Deep tunnelling of CF₃ in 1,1-dibromo-1,2,2,2-tetrafluoroethane

The CF₃ group of 1,1-dibromo-1,2,2,2-tetrafluoroethane (SMILES FC(F)(F)C(F)(Br)Br) turns about its C–C bond. In cm⁻¹, on 2π-periodic functions,

H = −0.223 d²/dφ² + V, V = 2576(1 − cos 3φ)/2 + 45(1 − cos 6φ)/2.

V was fitted to MP2/def2-TZVP energies along a relaxed scan, and F = 0.223 comes from the reduced moment of inertia; the rounded numbers define H.

The ground state, of energy E₀, has period 2π/3. The lowest level whose state gains a phase exp(2πi/3) over that angle lies higher by δ. Bound δ without subtracting two energies. All claims are about this model, not about experiment.

Bounds on E₀, δ and the integrals M and R are rounded outwards (lower ones down, upper ones up), but the tabulated q± and ψ± to the nearest. Ratios, percentages and bounds on δ come from the printed numbers.

Put θ = 3φ, let ψ be the ground state, and write M = ∫ψ² dθ and R = ∫ψ⁻² dθ over one period. Write the other state as fψ, with f(θ + 2π) = exp(2πi/3)f(θ). Then δ = min 2.007∫ψ²|f′|²/∫ψ²|f|². Over any period f changes by √3|f|, so by Cauchy–Schwarz 3|f|² ≤ R∫ψ²|f′|², and δ ≥ 6.021/(MR). Since 4·45 < 2576, V rises all the way from θ = 0 to π, and ψ falls. Now try f = 1 + (exp(2πi/3) − 1)t, with t(θ) = R⁻¹∫₀^θ ψ⁻². It has |f|² = 1 − 3t(1 − t), and ψ²t ≤ θ/R up to π, so ∫ψ²|f|² ≥ M − 3π²/R and δ ≤ 6.021/(MR − 3π²).

A rough E₀ is enough. With c = cos θ, exp(18.4c) has local energy 653.5101 − 1251.071c + 634.4899c² ≥ 36.8, which is Barta's lower bound. The state cos^74(θ/2) has ⟨c⟩ = 74/75 and energy 2.007·74²/588 + 2576/150 + 45·149/(75·76) ≈ 18.691 + 17.173 + 1.176. So 36.8 ≤ E₀ ≤ 37.05.

Start at the barrier top with ψ = 1, ψ′ = 0, and follow ψ″ = qψ, q = (V − E₀)/2.007, into the well. By Sturm's comparison a larger q makes ψ larger. On 4 steps of 45°, use q₊ = (max V − 36.8)/2.007 or q₋ = (min V − 37.05)/2.007, with values of ψ± at each step's end:

θ | V | q₋ | q₊ | ψ₋ | ψ₊
180° to 135° | 2576.0 to 2221.3 | 1088 | 1265 | 8.94×10¹⁰ | 6.78×10¹¹
135° to 90° | 2221.3 to 1333.0 | 645.7 | 1088 | 4.78×10¹⁹ | 1.26×10²³
90° to 45° | 1333.0 to 399.7 | 180.7 | 645.8 | 2.66×10²⁴ | 6.76×10³¹
45° to 0° | 399.7 to 0.0 | −18.46 | 180.8 | held | 3.77×10³⁶

The first entries are cosh(32.99π/4) and cosh(35.57π/4). ψ₋ is held constant from the step on which it would turn down, since the true ψ keeps rising. Integrating exactly, M ≤ 2∫ψ₊² ≤ 1.06×10⁷² and R ≤ 2∫ψ₋⁻² ≤ 0.0607, which already proves δ ≥ 9.35×10⁻⁷¹ cm⁻¹. The table refines the steps, and its starred rows use 37.0359 ≤ E₀ ≤ 37.0361, from 35 plane waves and a Schur complement.

steps | M | R | δ | upper/lower | time
4 | [1.16×10⁴⁹, 1.06×10⁷²] | [0.0562, 0.0607] | [9.35×10⁻⁷¹, 9.24×10⁻⁴⁸] | 9.9×10²² | 1 ms
20 | [2.16×10⁵⁹, 7.58×10⁶³] | [0.05622, 0.05640] | [1.40×10⁻⁶², 4.96×10⁻⁵⁸] | 35000 | 2 ms
100 | [1.52×10⁶¹, 1.25×10⁶²] | [0.056229, 0.056241] | [8.56×10⁻⁶¹, 7.05×10⁻⁶⁰] | 8.2 | 10 ms
500 | [3.50×10⁶¹, 5.44×10⁶¹] | [0.0562304, 0.0562345] | [1.96×10⁻⁶⁰, 3.06×10⁻⁶⁰] | 1.56 | 40 ms
2500 | [4.14×10⁶¹, 4.61×10⁶¹] | [0.0562308, 0.0562339] | [2.32×10⁻⁶⁰, 2.59×10⁻⁶⁰] | 1.12 | 200 ms
2500* | [4.14×10⁶¹, 4.51×10⁶¹] | [0.05623345, 0.05623370] | [2.37×10⁻⁶⁰, 2.59×10⁻⁶⁰] | 1.093 | 200 ms
20000* | [4.302×10⁶¹, 4.348×10⁶¹] | [0.056233555, 0.056233588] | [2.462×10⁻⁶⁰, 2.489×10⁻⁶⁰] | 1.011 | 1.5 s

At 2500 steps the rough E₀ accounts for 22% of ln(upper/lower). In the end E₀ is known to 0.0002 cm⁻¹ and δ to 2.7×10⁻⁶², or 1.1% of itself; subtraction would need both levels to 64 digits (uncertified, it gives 2.4756×10⁻⁶⁰). Half a tunnelling period of the CF₃ group in 1,1-dibromo-1,2,2,2-tetrafluoroethane is about 6.8×10⁴⁸ s. Mathieu's deep-well formula 12.042·√(2/π)·s^(3/4)·exp(−4√s), with s = 2576/2.007 ≈ 1283.51 and the term 45(1 − cos 6φ)/2 ignored, gives 1.20×10⁻⁵⁹, or 4.87 times the lower bound.

Gaps and ratios use the printed bounds unless stated. Intermediate decimals and uncertified values are each rounded from full precision. The final bounds are the row with 20000 steps, and the worked staircase is the first row.